Moment bounds for a linear trimer of e_g ions with eight electrons

The cluster has six orbitals and eight electrons, with model parameters in eV:
- ions A, B and C: orbitals z² and x²−y² at ε = 0, with z² raised by 0.3; U = 4, J = 0.8
Each atom has Σ εᵢnᵢ + U Σ nᵢ↑nᵢ↓, plus Kanamori's (U − 5J/2)nᵢnⱼ − 2J Sᵢ·Sⱼ + J(c†ᵢ↑c†ᵢ↓cⱼ↓cⱼ↑ + h.c.) for each pair of its orbitals. The hopping −t Σσ (c†ᵢσ cⱼσ + h.c.) has t = 1.4 for A(z²)–B(z²) and B(z²)–C(z²).

E(S) is this finite model's lowest energy with total spin S, measured from 18.5 eV, the rounded minimum without hopping. Do high-degree operators on single atoms or bilinears between atoms give the better lower bound?

Bounds are rounded outwards (lower ones down, upper ones up). Gaps and percentages come from the printed numbers, and those marked ≤ are rounded up.

Writing n(s) for n electrons with spin s, the interacting atoms have these lowest energies at and near their fillings:
- A, B and C: 1(1/2) at 0; 2(0) at 3.446; 2(1) at 1.9; 3(1/2) at 8.3; 4(0) at 16.6

Without hopping, a lowest state has 2(1) on A, 3(1/2) on B and 3(1/2) on C, at 1.9 + 8.3 + 8.3. With it, numerical eigenvectors give E(0) ≤ −2.3657, E(1) ≤ −2.3175 and E(2) ≤ −1.4253. For certified lower bounds we minimize ⟨H⟩ over symmetric moments that make ⟨X†Y⟩ positive semidefinite for X and Y in one list for the whole cluster, in a state annihilated by Σnᵢ − 8, by the total Sᶻ − S and S⁺, and by operators that lead to an impossible sector. The list always has 1, c, c† and the bilinears within each atom.

One route adds the bilinears between atoms, which gives the D, Q and G conditions. The other makes each interacting atom's density matrix positive, and adds the spin-½ parts of its cubic operators c†cc and quintic ones c†c†ccc, with adjoints, in which just one orbital, a hopping one, appears an odd number of times. For example, with A's orbitals numbered in order, the commutator of c₁↑ with that atom's energy is 0.3c₁↑ + 4n₁↓c₁↑ + 1.6n₂↑c₁↑ + 2.4n₂↓c₁↑ − 0.8S⁻₂c₁↓ + 0.8c†₁↓c₂↓c₂↑. Spin dressing adds Sᶻc↑ + S⁻c↓, with an ion's spin and another atom's hopping electron.

constraints | moments for each S | seconds | E(0) ≥ | E(1) ≥ | E(2) ≥ | gap/|E(0)|
atomic density matrices | 43, 78, 78 | 0.2 | −3.960 | −3.960 | −1.680 | 67%
those + cubic | 81, 154, 154 | 0.6 | −2.652 | −2.531 | −1.4790 | 12%
those + cubic + quintic | 167, 326, 326 | 0.8 | −2.553 | −2.456 | −1.4790 | 7.9%
DQG | 61, 126, 126 | 0.3 | −2.607 | −2.452 | −1.4254 | 10%
DQG + atomic density matrices | 67, 136, 136 | 0.8 | −2.587 | −2.421 | −1.4254 | 9.4%
both routes | 179, 360, 360 | 1.3 | −2.4491 | −2.3641 | −1.4254 | 3.5%
both + spin dressing | 230, 474, 474 | 2.6 | −2.3989 | −2.3348 | −1.4254 | 1.4%

For the singlet, which hopping takes down to −2.37 eV, DQG leaves 1.3 times the gap that the atomic route does. The trial states put the triplet 48.2 meV above the singlet, and the table proves at least 30.9 meV. These are some uncertified optimal moments for S = 0, each rounded on its own, where a hop is Σσ (c†c + h.c.).

mean of | first row | with cubic | DQG | last row | trial state, symmetrized
electrons in A(z²) | 1.000 | 1.114 | 1.355 | 1.383 | 1.518
electrons in A(x²−y²) | 1.662 | 1.547 | 1.248 | 1.201 | 1.000
electrons in B(z²) | 1.000 | 1.102 | 1.060 | 1.027 | 0.973
electrons in B(x²−y²) | 1.676 | 1.576 | 1.736 | 1.806 | 1.992
spin squared on A | 1.172 | 1.071 | 1.164 | 1.178 | 1.268
spin squared on B | 1.155 | 0.886 | 0.790 | 0.667 | 0.482
hop A(z²)–B(z²) | 1.414 | 1.244 | 1.178 | 1.242 | 1.275
spin product of A and B | −0.578 | −0.443 | −0.395 | −0.333 | −0.241

Scaling every hopping changes the comparison as follows.

S | factor | E(S) ≤ | with cubic | gap | DQG | gap
0 | 0.25 | −0.2107 | −0.387 | 84% | −0.595 | 182%
0 | 0.5 | −0.7317 | −1.059 | 45% | −1.127 | 54%
0 | 2 | −6.0891 | −6.403 | 5.2% | −6.195 | 1.7%
0 | 4 | −13.8469 | −14.212 | 2.6% | −13.8936 | 0.34%
1 | 0.25 | −0.1846 | −0.372 | 102% | −0.528 | 186%
1 | 0.5 | −0.6849 | −1.025 | 50% | −1.004 | 47%
1 | 2 | −6.0495 | −6.1212 | 1.2% | −6.0656 | 0.27%
1 | 4 | −13.82193 | −13.8710 | 0.36% | −13.82246 | ≤0.01%
2 | 0.25 | −0.082260 | −0.1039 | 26% | −0.082261 | ≤0.01%
2 | 0.5 | −0.50904 | −0.5166 | 1.5% | −0.50905 | ≤0.01%
2 | 2 | −3.35979 | −3.4482 | 2.6% | −3.35980 | ≤0.01%
2 | 4 | −7.31959 | −7.4034 | 1.1% | −7.31960 | ≤0.01%